⁵³Cr in the f7/2–p3/2 shell model with pairing and quadrupole forces, spin 1/2

⁵³Cr is modelled as four protons and nine neutrons outside an inert ⁴⁰Ca core, in the finite basis of the orbits 0f7/2 and 1p3/2 at ε = 0 and 2.1 MeV. They interact only through isovector pairing of time-reversed states, with G = 0.4 MeV (so that a J = 0 pair in one orbit gains (j + ½)G), and the force −0.06 MeV·(r₁r₂/b²)² P₂(cos θ₁₂) between distinct nucleons, for oscillator orbitals of length b. Bound E, the lowest of the 381 levels with spin I = 1/2.

Bounds are rounded outwards (lower ones down, upper ones up). Gaps come from the printed numbers, and each set of other percentages is rounded to sum to 100%, counting any unlisted rest.

Diagonal elements of the interaction V, in MeV:
f7/2–f7/2, J = 0…7: −1.89, −0.23, −0.14, −0.01, 0.10, 0.15, 0.10, −0.14
f7/2–p3/2, J = 2…5: −0.17, 0.03, 0.24, −0.30 (T = 0) and −0.18, 0.09, 0.06, 0.14 (T = 1)
p3/2–p3/2, J = 0…3: −1.04, −0.05, 0.15, −0.05
Between J = 0 pairs in f7/2, p3/2, V ≈ [−1.89, −1.44; −1.44, −1.04].

Average over all determinants of protons (f7/2)⁴, neutrons (f7/2)⁸ (p3/2)¹. Pair counts times means of the unrounded V, isospin 0 then 1, are 18·(−0.032) + 48·(−0.016) for f7/2–f7/2 and 2·(−0.054) + 10·0.054 for f7/2–p3/2. With Σε = 2.1, this centroid, taken without regard to spin, is 1.19.

H is the sum over 78 pairs of V + (ε₁ + ε₂)/12, whose lowest eigenvalues, with their (J, T), are at least −2.848 (0, 1), −0.346 (1, 0), −0.281 (2, 1) and −0.270 (5, 0). So E ≥ 78·(−2.848) ≥ −222.15. By Sasaki's bound one pair state holds at most (13 − 1)/2 = 6 pairs, so filling the multiplets gives E ≥ 18·(−2.848) + 18·(−0.346) + 42·(−0.281) ≥ −69.30.

Minimizing ⟨H⟩ over two-body density matrices that obey necessary conditions gives a lower bound. Coupled to good angular momentum, the matrix has 30 entries, with ⟨I²⟩ = 3/4 and ⟨T²⟩ ≥ 35/4. D, Q and G require ⟨O†O⟩ ≥ 0 for O = aa, a†a† and a†a, and T1 and T2 require ⟨O†O + OO†⟩ ≥ 0 for a†a†a† and a†a†a, in blocks labelled by the rank and isospin of O. Where a row's optimum clearly violates a block not yet imposed, one is named. The last row gives up isospin averaging, to fix exactly Z = 4 valence protons.
conditions | blocks, largest size | E ≥ | gap | violated eigenvalue | time
D | 12, 3 | −118.43 | 6196% | G(1, 0): −6.9 | 20 ms
DQ | 24, 3 | −83.11 | 4337% | G(1, 0): −4.5 | 30 ms
DG | 28, 4 | −8.60 | 415% | Q(3, 0): −0.17 | 40 ms
DQG | 40, 4 | −8.04 | 386% | T2(5/2, 1/2): −0.28 | 50 ms
+T1 | 58, 12 | −6.34 | 296% | T2(1/2, 1/2): −0.069 | 0.1 s
+T2 | 79, 34 | −4.95 | 223% | – | 0.4 s
+sharp Z | 86, 68 | −3.98 | 172% | – | 2 s
From above, diagonalization (9,168 states, 4 s) gives −0.71. So −3.98 ≤ E ≤ −0.71 MeV, with the lower bound from the +sharp Z row, whose own certificate isn't printed. Gaps to that upper bound are shares of 1.90 MeV, the trial state's gain below the centroid.

In the trial state, the DQG certificate's squares make up its gap of 7.33 MeV (G 93%, Q 7%). Of its 16 G blocks, these matter most. Listed, from unrounded values, are the lowest eigenvalue at the DQ optimum, the MeV lost if the block is dropped, its squares' value in the trial state, and the main transitions in its leading square.
block | eigenvalue | loss | value | transitions
(3, 0) | −4.50 | 3.6 | 1.63 | 47% p3/2→f7/2, 31% p3/2→p3/2, 11% f7/2→p3/2
(5, 0) | −2.34 | 2.6 | 1.81 | 61% p3/2→f7/2, 22% f7/2→p3/2, 17% f7/2→f7/2
(4, 0) | −2.34 | 2.3 | 0.36 | 76% p3/2→f7/2, 23% f7/2→f7/2
(2, 0) | −2.34 | 1.3 | 0.35 | 71% p3/2→f7/2, 16% f7/2→p3/2, 12% f7/2→f7/2
(7, 0) | −1.15 | 0.83 | 0.66 | 100% f7/2→f7/2
(2, 1) | −0.47 | 0.50 | 1.45 | 58% p3/2→f7/2, 16% p3/2→p3/2, 15% f7/2→f7/2
(1, 0) | −4.50 | 0.35 | 0.26 | 100% p3/2→p3/2
(1, 1) | −1.28 | 0.016 | 0.14 | 57% f7/2→f7/2, 43% p3/2→p3/2

The orbits' occupations (uncertified), and the number of pairs in the fullest J = 0 isotriplet:
optimum | f7/2 | p3/2 | pairs
DQ | 9.00 | 4.00 | 32.79
DQG | 9.72 | 3.28 | 3.68
+T1 | 10.85 | 2.15 | 3.44
+T2 | 11.44 | 1.56 | 3.10
diagonalization | 11.52 | 1.48 | 2.02

The lowest level of each of these spins, with the same H, has these two lower bounds and upper bound:
I | DQG | +T2, proton number fixed exactly | E ≤
1/2 | −8.04 | −3.98 | −0.71
3/2 | −8.00 | −3.89 | −2.71
5/2 | −7.94 | −3.75 | −0.69
7/2 | −7.85 | −3.53 | −1.34
9/2 | −7.73 | −3.24 | −0.34
11/2 | −7.58 | −2.85 | −0.33
13/2 | −7.39 | −2.34 | −0.27
These figures can't order I = 1/2, 5/2, 7/2, 9/2 or 11/2 against I = 3/2. Above the I = 3/2 level, I = 13/2 lies at 0.37 to 3.62 MeV.